Metropolis dynamics of binary sequences without 0110 or 1001

Each site of an infinite chain holds 0 or 1. There may be no string 0110 and no string 1001. A configuration's weight has a factor 1/2 for each 1. Each site flips at the rate min(1, new weight/old weight). Bound the generator's gap Δ in equilibrium.

All bounds are rounded outwards (lower ones down, upper ones up). The percentage width comes from the printed bounds, as does the percentage after “at least”, which is rounded down.

Minus the generator is H = Σhᵢ, where hᵢ flips site i (the dot), and is a projector times the sum g of its two rates:
context | 0 → 1 | 1 → 0 | g
000·000 000·010 000·011 000·111 001·100 001·101 001·111 010·000 010·010 010·011 101·100 101·101 101·111 110·000 110·010 110·011 and 4 more | 1/2 | 1 | 3/2
Elsewhere its value is forced.
The moves connect all fillings of 5 or more sites, so only constants are invariant.

On 2 free sites (in parentheses) between fixed ones, the nonzero blocks of H are
000(00,01,10)000: [[2,−1,−1], [−2,2,0], [−2,0,2]]/2, eigenvalues 0, 1, 2
000(00,10)001 (and 23 more with this spectrum): [[1,−1], [−2,2]]/2, eigenvalues 0, 3/2
000(00,10,11)100 (and 15 more with this spectrum): [[1,−1,0], [−2,3,−1], [0,−2,2]]/2, characteristic polynomial x(4x² − 12x + 7), eigenvalues 0, (3 − √2)/2, (3 + √2)/2
000(00,01,10,11)111 (and 1 more with this spectrum): [[2,−1,−1,0], [−2,3,0,−1], [−2,0,3,−1], [0,−2,−2,4]]/2, eigenvalues 0, 3/2 (×2), 3
111(01,10,11)111: [[1,0,−1], [0,1,−1], [−2,−2,4]]/2, eigenvalues 0, 1/2, 5/2

On 3 free sites, the slowest blocks of H are
000(000,010,011,111)100 (and 7 more with this spectrum): [[1,−1,0,0], [−2,3,−1,0], [0,−2,3,−1], [0,0,−2,2]]/2, eigenvalues 0, 1/2, 3/2, 5/2
001(000,010,011,110,111)100 (and 7 more with this spectrum): [[1,−1,0,0,0], [−2,4,−1,−1,0], [0,−2,3,0,−1], [0,−2,0,3,−1], [0,0,−2,−2,4]]/2, characteristic polynomial x(2x − 3)(4x³ − 24x² + 41x − 17), eigenvalues 0, 0.611, 3/2, 2.14, 3.24
011(101,110,111)111 (and 1 more with this spectrum): [[1,0,−1], [0,1,−1], [−2,−2,4]]/2, eigenvalues 0, 1/2, 5/2
111(000,010,011,101,110,111)111: [[1,−1,0,0,0,0], [−2,4,−1,0,−1,0], [0,−2,3,0,0,−1], [0,0,0,1,0,−1], [0,−2,0,0,3,−1], [0,0,−2,−2,−2,6]]/2, characteristic polynomial x(2x − 3)(8x⁴ − 60x³ + 138x² − 101x + 19), eigenvalues 0, 0.287, 0.842, 3/2, 2.61, …

The transfer matrix on 000, 001, 010, 011, 100, 101, 110, 111 is [[2,1,0,0,0,0,0,0], [0,0,2,1,0,0,0,0], [0,0,0,0,2,1,0,0], [0,0,0,0,0,0,0,1], [2,0,0,0,0,0,0,0], [0,0,2,1,0,0,0,0], [0,0,0,0,2,1,0,0], [0,0,0,0,0,0,2,1]]/2. From x²(8x⁶ − 12x⁵ + 6x³ − 7x² + 3x − 1) = 0 its top eigenvalue is 1.360, with left vector (1, 0.3678, 0.4027, 0.2014, 0.3596, 0.1798, 0.08615, 0.1171) and right (1, 0.7192, 0.8055, 0.3446, 0.7355, 0.7192, 0.8055, 0.9370). Unrounded, these give P(0000) = 0.32965, P(0001) = 0.11854, P(0010) = 0.09765, P(0011) = 0.02089, P(0100) = 0.09765, P(0101) = 0.04774, P(0111) = 0.03110, P(1000) = 0.11854, P(1010) = 0.04774, P(1011) = 0.01021, P(1100) = 0.02089, P(1101) = 0.01021, P(1110) = 0.03110, P(1111) = 0.01809.

Upper bounds. A test function Σₓe^(ikx)uₓ gives Δ ≤ f/S, its Dirichlet form over its variance, per site. Below, [w] is 1 where the string w occurs and 0 elsewhere. For u = [0] at k = π, f sums probability × rate × |change|² over one direction of each move that contributes: 0(1→0)0 0.1454 × 1 × 1; 00(1→0)111 0.007682 × 1 × 1; 01(1→0)10 0.01966 × 1 × 1; 01(1→0)111 0.004206 × 1 × 1; 111(1→0)00 0.007682 × 1 × 1; 111(1→0)10 0.004206 × 1 × 1; 111(1→0)111 0.0008998 × 1 × 1. S is the Fourier sum of the covariances at all distances, and both come from unrounded values. The best few distinct bounds from each length of string, with k the best multiple of π/2 or π/3 for each u:
u | mean | covariance at distance 0, 1, … | k | S | f | Δ ≤
[0] | 0.743 | 0.191, 0.0144, 0.0412 | π | 0.3943 | 0.1897 | 0.482
[01] | 0.176 | 0.145, −0.0311, 0.0166 | π | 0.4021 | 0.2051 | 0.511
[11] | 0.0803 | 0.0738, 0.0427, 0.0116 | 0 | 0.182 | 0.131 | 0.720
[000] | 0.448 | 0.247, 0.129, 0.0416 | π | 0.1467 | 0.09663 | 0.659
[001] | 0.119 | 0.104, −0.0141, −0.0141 | π | 0.1545 | 0.1120 | 0.725
[0001] | 0.119 | 0.104, −0.0141, −0.0141, −0.0141 | π | 0.1545 | 0.1120 | 0.725
Optimizing u on 4, 5, 6, 7, 9 sites (6, 10, 18, 32, 98 parameters, 0.1 s) gives Δ ≤ 0.397, 0.392, 0.381, 0.377, 0.376 at k = π.

Lower bounds. Let εₘ be the least nonzero level of m consecutive terms with the worst fixed boundary. Terms more than 3 apart commute, so their products are ≥ 0, and ‖h‖ ≤ 3/2. Squaring the block and adding its translates, as Knabe did, then gives Δ ≥ (mεₘ − 3² × 3/2)/(m − 3), which no length below makes positive. More flexibly, a semidefinite program makes Σᵢⱼhᵢhⱼ/(m − |i − j|) − γΣhᵢ/m + Y⊗1 − 1⊗Y ≥ 0 on the block, where Y acts on the excited states of m − 1 terms, within each class of strings that they connect. Over all translates Y cancels and only distant products are missing, so H² ≥ γH and Δ ≥ γ.
m | largest matrix | εₘ ≥ | that boundary | unknowns in Y | γ | seconds
4 | 11 | 0.2112 | 001…111 | 340 | fails (≈ −0.22) | 0.1
5 | 19 | 0.1289 | 001…010 | 1170 | 0.0854 | 1
6 | 33 | 0.1798 | 001…100 | 3876 | 0.340 | 13
7 | 58 | 0.2701 | 001…110 | – | not run | 0.07
8 | 101 | 0.2931 | 001…100 | – | not run | 0.1
9 | 177 | 0.3291 | 001…010 | – | not run | 0.3

What mattered at m = 5. Each version of that inequality is limited by a worst block state (uncertified), whose products at distance 0, 1, … add up to about the best γ, in units of its energy. With Y = 0 it has 25.0, 23.6, 2.8, 23.6, 25.0% of its energy on successive terms (averaged over degenerate states), whereas Y forces equal shares.
version | % of its energy in the leading contexts | products by distance | γ
Y = 0 | 101·111: 34, 111·101: 34, 001·111: 10, 111·100: 10, the rest: 12 | 1.500, −0.366, −0.150, −2.183, ≈0 | none
no products beyond distance 3 | 111·111: 61, 101·111: 11, 111·101: 11, 101·101: 4, the rest: 13 | 1.500, −1.000, 0.156, −0.768 | none
full | 111·111: 57, 101·111: 8, 111·101: 8, 110·011: 6, the rest: 21 | 1.5000, −0.9789, 0.0172, −0.5789, 0.1261 | 0.0854

So 0.340 ≤ Δ ≤ 0.376, a width of 9.6% of the upper bound. The level ε₉ ≤ 0.3292, with 9, 11, 16, 5, 18, 5, 16, 11, 9% of its energy on successive terms (averaged over its degenerate states), lies at least 3.1% below Δ: the ends put it inside the bulk gap.